Delsarte–Yudin and Cohn–Woo three-point bounds for 7 particles on the sphere S⁴ with the inverse-cube repulsion 1/r³

N = 7 classical particles lie on the unit sphere in ℝ⁵, and r is the chord between two. The energy E sums 1/r³ over all 21 pairs, and E₀ is its minimum.

Bounds are rounded outwards (lower ones down, upper ones up). The percentages that pairs and triples leave or close come from the printed bounds, and shares of the slack are rounded so that they add up.

With t = x·y = 1 − r²/2, a pair has f(t) = 1/(2 − 2t)^(3/2). The zonal polynomials of S⁴ are P₁ = t, P₂ = (5t² − 1)/4, P₃ = (7t³ − 3t)/4, P₄ = (21t⁴ − 14t² + 1)/8, … By the addition theorem, each structure factor S_k = 1 + (2/7) Σ_pairs P_k(t) is a sum of squares. For h = Σ c_k P_k,
E = 24.5 c₀ − 3.5 h(1) + Σ_pairs (f − h) + 3.5 Σ_(k≥1) c_k S_k,
so E₀ ≥ 24.5 c₀ − 3.5 h(1) if h ≤ f and c₁, c₂, … ≥ 0.

Where should h touch f? The uniform moments are ⟨t^j⟩ = 0, 1/5, 0, … If S₁ to S_m vanished, a particle's 6 partners would have Σ t^j = 7⟨t^j⟩ − 1 = −1, 2/5, −1, … up to j = m. Rule m, the Gauss or Radau quadrature for these sums, puts w partners at each root t of a polynomial. As f's derivatives are nonnegative, its Hermite interpolant there is an h ≤ f. Each has c_k ≥ 0, and proves E₀ ≥ 3.5 Σ w f. The last column is the rule's own 1 + Σ w P_(m+1)(t), which no real configuration can make negative. All entries are calculated from the unrounded t and w.
m | polynomial | t (w) | f(t) | lower bound | S_(m+1)
1 | 6t + 1 | −1/6 (6) | 0.2806 | 5.891 | −0.29
2 | (t + 1)(25t + 3) | −1 (0.32), −3/25 (5.68) | 0.1250, 0.2983 | 6.070 | 1.2
At m = 3, 5t² + 20t + 3 has a root outside (−1, 1). Rule 2 has S₄ = 1.9, S₅ = 0.29, S₆ = 1.0, S₇ = 1.0, S₈ = 1.4, and nothing negative up to k = 14, so by duality those degrees add nothing.

For an explicit h of degree 2, round the nodes to −1, −0.1, −0.1 (doubled where h is tangent). Calculated unrounded and shown to 4 decimals, f's divided differences are
order 0: 0.125, 0.3065, 0.3065
order 1: 0.2016, 0.4179
order 2: 0.2403
h = 0.125 + 0.2016(t + 1) + 0.2403(t + 1)(t + 0.1)
= 0.3506 + 0.466t + 0.2403t²
= 0.3987 + 0.466 P₁ + 0.1922 P₂.
Here f − h = (t + 1)(t + 0.1)² f⁽³⁾(ξ)/6 ≥ 0, h(1) = 1.0569 and E₀ ≥ 6.06.

Could real particles follow rule 2? Call its shells A, B. The polynomials ℓ_a = Σ ℓ_ak P_k that are 1 on shell a and 0 on the others are −0.1364 − 1.1364 P₁, 1.1364 + 1.1364 P₁. Sums of their products would be uniform averages, so a pair in shell c, at t, would carry 7 Σ ℓ_ak ℓ_bk P_k(t)/n_k − ℓ_a(1)δ_bc − ℓ_b(1)δ_ac triangles with the other sides a and b, where n_k = 1, 5 counts harmonics. The table uses the unrounded t and ℓ.
ab on c | Gram determinant | count
AA on A | −4 | 0.868
AB on A | −1.254 | −1.55
BB on A | −0.058 | 7.231
AA on B | −1.254 | −0.087
AB on B | −0.058 | 0.405
BB on B | 0.953 | 4.277
The count is negative for AB on A and AA on B. The count is positive, although a negative determinant forbids the triangle, for AA on A, BB on A and AB on B.

For three distinct particles x, y, z let u = x·y, v = x·z, p = y·z − uv and q = (1 − u²)(1 − v²). The zonal polynomials of the azimuths about x become Q₀ = 1, Q₁ = p, Q₂ = (4p² − q)/3, Q₃ = 2p³ − pq, Q₄ = (16p⁴ − 12p²q + q²)/5, Q₅ = (16p⁵ − 16p³q + 3pq²)/3, … Averaged over triples, M_k[i, j] = 5⟨u^i v^j Q_k⟩ + ⟨u^(i+j) (1 − u²)^k⟩ is positive semidefinite, by the same addition theorem, and the Gram determinant requires q ≥ p². A semidefinite program adds this up to total degree D, and interval arithmetic verifies its bound.
D | moments | nearest shells t (w) with w > 0.06, uncertified | lower bound | seconds
4 | 10 | −1 (0.3), −0.3 (1.3), −0.08 (4.4) | 6.1194 | 0.07
6 | 22 | −0.82 (0.5), −0.17 (3.6), 0.0003 (1.9) | 6.1470 | 0.2
8 | 40 | −1 (0.1), −0.93 (0.1), −0.35 (1.9), −0.05 (3.3), 0.05 (0.6) | 6.1768 | 0.1
10 | 66 | −1 (0.2), −0.3 (2.6), −0.02 (2.7), 0.03 (0.6) | 6.1796 | 1.2
12 | 101 | −1 (0.2), −0.3 (2.6), −0.01 (3.2) | 6.1797 | 4.3
14 | 146 | −1 (0.2), −0.3 (2.5), −0.03 (1.6), 0.01 (1.7) | 6.18040 | 9.8

The best of 1000 numerical descents has, numerically, 2 kinds of site (5 + 2). Its pairs lie at t = −1 (×1), −1/4 (×10), 0 (×10), where f = 0.1250, 0.2530, 0.3536. Its verified energy gives 6.18040 ≤ E₀ ≤ 6.19036. Pairs alone leave 1.9% of the upper bound. Triples close 41.0% of that at D = 4, 64.0% at D = 6, 88.7% at D = 8, 91.1% at D = 10, 91.1% at D = 12 and 91.7% at D = 14, leaving 0.16%.

At D = 6 the gain over pairs (uncertified) falls to 23% without M₁ and 34% without M₂. It stays above 95% without any one of q ≥ p², M₀ and M₃. At D = 14, S₁ to S₄ are 0, 0.038, 1.3, 1.6 in the relaxed optimum (where 0 means under 10⁻⁴) and 0, 0.080, 1.2, 1.7 in the trial. On the trial, the certificate's slack comes from M₂ (79%), penalized triangles (13%), M₀ (8%) and smaller terms (under 1%). No pair's slack can exceed the gap, so interval bounds on it show that a ground state has every r ≥ 0.66.